Inner projections for two particles in a two-dimensional trap, with softened dipolar repulsion

Two particles in ℝ² have H = ½(p₁² + p₂² + r₁² + r₂²) + V in oscillator units, with V = 10/(8 + r³) at distance r. E is the lowest level with relative angular momentum 4 (as for bosons) and an unexcited centre of mass.

Bounds are rounded outwards (lower ones down, upper ones up). Gaps come from the printed numbers.

Write the state as f(r) times the free r⁴ exp(−r²/4). On f, H = 6 + K + V, and means ⟨…⟩ have the weight r⁹ exp(−r²/2). Here Krᵏ = k rᵏ − k(k + 8) rᵏ⁻², so Kr² = −20 + 2r² and Kr³ = −33r + 3r³. Its levels are 0, 2, 4, … ⟨Krᵏ⟩ = 0 and ⟨r⟩ = μ = (315/128)√(π/2) ≈ 3.084328 give ⟨r²⟩ = 10, ⟨r³⟩ = 11μ, ⟨r⁴⟩ = 120, ⟨r⁵⟩ = 143μ, ⟨r⁶⟩ = 1680, ⟨r⁷⟩ = 2145μ, ⟨r⁸⟩ = 26880 and ⟨r⁹⟩ = 36465μ.

Schwarz's inequality gives V ≥ |g⟩⟨g|/⟨g²/V⟩ for any g. Choosing g = (K − ε)f makes this weaker repulsion solvable: it lifts as many of K's levels above ε as the quadratic form G = ⟨fg⟩ + ⟨g²/V⟩ has negative directions. Try f = 1, with Kf = 0 and 1/V = (8 + r³)/10:
⟨(8 + r³)f²⟩ = ⟨8 + r³⟩ = 8 + 11μ.
So G ≈ 4.1928ε² − ε, negative from 0 to 0.239. Hence E − 6 ≥ 0.238.

At ε = 0.297, one level must be lifted:
f = 1 + 0.042r² − 0.0044r³
g = −1.137 + 0.1452r + 0.071526r² − 0.0118932r³
⟨fg⟩ ≈ ⟨−1.137 + 0.1452r + 0.023772r² − 0.000792r³ + 0.002365212r⁴ − 0.0008142288r⁵ + 0.00005233008r⁶⟩ ≈ −0.46569
⟨g²/V⟩ ≈ ⟨1.0342152 − 0.26414784r − 0.11325367r² + 0.16752993r³ − 0.031688733r⁴ − 0.015517785r⁵ + 0.0048947873r⁶ + 0.00016621834r⁷ − 0.0001701346r⁸ + 0.000014144821r⁹⟩ ≈ 0.46452.
G ≈ −0.00117 < 0, so E − 6 ≥ 0.297. Bazley's projection on 1, 2, 4, 8 and 16 of K's eigenfunctions gives 0.238, 0.286, 0.29843, 0.2990159 and 0.299016957.

Building f from the first n of 1, r², r³, …, with Rayleigh–Ritz in the same, encloses E − 6. Gaps are relative to V's shift of this level, about 0.299.
n | lower | upper | gap | time
2 | 0.286 | 0.300 | 4.7% | 9 ms
3 | 0.2977 | 0.2991 | 0.47% | 10 ms
4 | 0.298965 | 0.299018 | 0.018% | 10 ms
6 | 0.2990086 | 0.2990173 | 0.0029% | 20 ms
8 | 0.29901684 | 0.29901706 | 7.4×10⁻⁵% | 30 ms
12 | 0.2990170513 | 0.2990170544 | 1.0×10⁻⁶% | 70 ms
So 6.2990170513 ≤ E ≤ 6.2990170544.